From D towards DQG, one inequality at a time: quartet WH, (7e, 7o)

The bond length is set to 1.68 Å. H is the Coulomb Hamiltonian of 7 electrons in the 7 natural orbitals of a ⁴A₁ CASSCF/def2-SVP (core potential on W) solution, with 4 inner orbitals (2 a₁, 1 b₁, 1 b₂) kept full. This finite model is defined by its integrals in double precision, and its lower bounds say nothing about the continuum.

Orbitals (C2v labels; main atomic weights):
1 (a₁): σ; H 1s 63%, W 5d 20%
2 (a₁): σ on W; W 6s 61%, W 5d 37%
3 (b₁), 4 (b₂): W 5dπ
5 (a₂), 6 (a₁): W 5dδ
7 (a₁): σ*; W 5d 37%, H 1s 35%

The determinant Φ with occupations |2211100⟩ and unpaired spins up lies at −66.8373 hartree. E is H's lowest quartet eigenvalue, in millihartree (mEh) from there, and −E will be called the correlation energy. Starting from the D lower bound, how much does each short violated inequality of type Q or G buy?

Energy bounds are rounded outwards (lower ones down, upper ones up). The gaps and percentages that follow come from the printed numbers.

⟨H⟩ is linear in the one- and two-electron density matrices (the moments), so its minimum under conditions that every state obeys is a lower bound, here certified in interval arithmetic. The minimizing moments are called the optimum. With annihilators a, occupations n = a†a and their total N, ⟨B†B⟩ ≥ 0 for any linear combination B of monomials aa (D), a†a† (Q) or a†a (G). With S_z = S = 3/2, the sum rules are ⟨X(N↑ − 5)⟩ = ⟨X(N↓ − 2)⟩ = ⟨XS₊⟩ = 0 for X = 1 or a†a.

Full CI (92 ⁴A₁ functions) gives a state Ψ with the leading weights |2211100⟩ 0.860, |2011120⟩ 0.072, |2111110⟩ 0.038, |0211102⟩ 0.014, |1211101⟩ 0.0043, |1111102⟩ 0.0041 and occupations 1.956, 1.806, 1.000, 1.000, 1.000, 0.189, 0.048. Ψ proves E ≤ −36.11 and is numerically exact, so a lower bound's gap to that is its own slack. D gives E ≥ −1502.0, a gap of 4060% of the correlation energy, and DQG gives E ≥ −38.52 (6.7%, in 0.6 s). Each step below finds a few monomials that expose a violation in the last optimum, imposes the condition on all their combinations (a small block of its matrix), and minimizes again. Progress is given as a share of the way from D to DQG. Moments are uncertified, and those of the D optimum include the occupations 3.091, 0.053, 0.005, 0.005, 3.492, 0.000, 0.354.

Step 1. The optimum violates G on orbitals 1 [σ] and 5 [W 5dδ]. For B = a†₅↑a₁↑, B†B = n₁↑(1−n₅↑) = n₁↑ − n₁↑n₅↑ has the mean 0.001 in Ψ, but −6.617 in that optimum. Then E ≥ −1350.4, up by 151.6, and 10% of the way.

Step 2. The optimum violates G on orbitals 1 [σ] and 6 [W 5dδ]. For B = a†₁↑a₆↑, B†B = (1−n₁↑)n₆↑ = n₆↑ − n₁↑n₆↑ has the mean 0.002 in Ψ, but −4.828 in that optimum. Then E ≥ −1269.8, up by 80.6, and 16% of the way.

Step 3. The optimum violates G on orbitals 1 [σ] and 5 [W 5dδ]. For B = a†₁↑a₅↓, B†B = (1−n₁↑)n₅↓ = n₅↓ − n₁↑n₅↓ has the rounded mean 0.000 in Ψ, but −3.499 in that optimum. Then E ≥ −1174.9, up by 94.9, and 22% of the way.

Step 4. The optimum violates G on orbitals 1 [σ] and 6 [W 5dδ]. For B = a†₁↑a₆↓, B†B = (1−n₁↑)n₆↓ = n₆↓ − n₁↑n₆↓ has the mean 0.001 in Ψ, but −3.428 in that optimum. Then E ≥ −1107.6, up by 67.3, and 27% of the way.

Step 5. The optimum violates G on orbitals 1 [σ] and 3 [W 5dπ]. For B = a†₁↑a₃↑, B†B = (1−n₁↑)n₃↑ = n₃↑ − n₁↑n₃↑ has the mean 0.020 in Ψ, but −2.389 in that optimum. Then E ≥ −1106.0, up by 1.6, and 27% of the way.

Step 6. The optimum violates G on orbitals 1 [σ] and 4 [W 5dπ]. For B = a†₁↑a₄↑, B†B = (1−n₁↑)n₄↑ = n₄↑ − n₁↑n₄↑ has the mean 0.020 in Ψ, but −4.740 in that optimum. Then E ≥ −1082.1, up by 23.9, and 29% of the way.

Step 7. The optimum violates G on orbitals 1 [σ] and 2 [σ on W]. For B = a†₁↑a₂↑, B†B = (1−n₁↑)n₂↑ = n₂↑ − n₁↑n₂↑ has the mean 0.019 in Ψ, but −4.791 in that optimum. Then E ≥ −782.8, up by 299.3, and 49% of the way.

Step 8. The optimum violates G on orbitals 2 [σ on W] and 6 [W 5dδ]. For B = a†₆↑a₂↑, B†B = n₂↑(1−n₆↑) = n₂↑ − n₂↑n₆↑ has the mean 0.882 in Ψ, but −1.564 in that optimum. Then E ≥ −770.1, up by 12.7, and 50% of the way.

Step 9. The optimum violates Q on orbitals 1 [σ], 2 [σ on W] and 7 [σ*]. Take B₁ = a†₁↑a†₇↑ and B₂ = a†₁↑a†₂↑.
rounded mean of | Ψ | after step 8
B₁†B₁ = (1−n₁↑)(1−n₇↑) = 1 − n₁↑ − n₇↑ + n₁↑n₇↑ | 0.000 | 0.451
B₂†B₂ = (1−n₁↑)(1−n₂↑) = 1 − n₁↑ − n₂↑ + n₁↑n₂↑ | 0.001 | −0.236
B₁†B₂ = −(1 − n₁↑)a†₂↑a₇↑ | 0.000 | −1.463
The last column's −0.236 for B₂ is already impossible, and the cross term makes it worse. For B = B₁ + B₂, ⟨B†B⟩ = 0.451 − 0.236 − 2×1.463 = −2.711, against 0.001 in Ψ. Then E ≥ −699.5, up by 70.6, and 55% of the way.

Step 10. The optimum violates G on orbitals 2 [σ on W] and 5 [W 5dδ]. For B = a†₅↑a₂↑, B†B = n₂↑(1−n₅↑) = n₂↑ − n₂↑n₅↑ has the mean 0.001 in Ψ, but −1.140 in that optimum. Then E ≥ −691.9, up by 7.6, and 55% of the way.

Some later steps, taken in the same way:
step | type | the block's lowest eigenvalue | E ≥ | of the way | gap over −E
15 | G | −0.97 | −495.0 | 69% | 1271%
20 | G | −0.69 | −482.7 | 70% | 1237%
30 | Q | −0.55 | −414.9 | 74% | 1049%
40 | G | −0.71 | −362.2 | 78% | 903%

At step 10, withdrawing the block of step 1, 2, 3, 4, 5, 6, 7, 8, 9 or 10 would cost 50.7, 9.6, 45.9, 16.9, under 0.1, under 0.1, 198.6, 1.9, 78.2 or 7.6 mEh. After step 40, the whole matrices still have an eigenvalue of −0.71 in Q and −1.1 in G.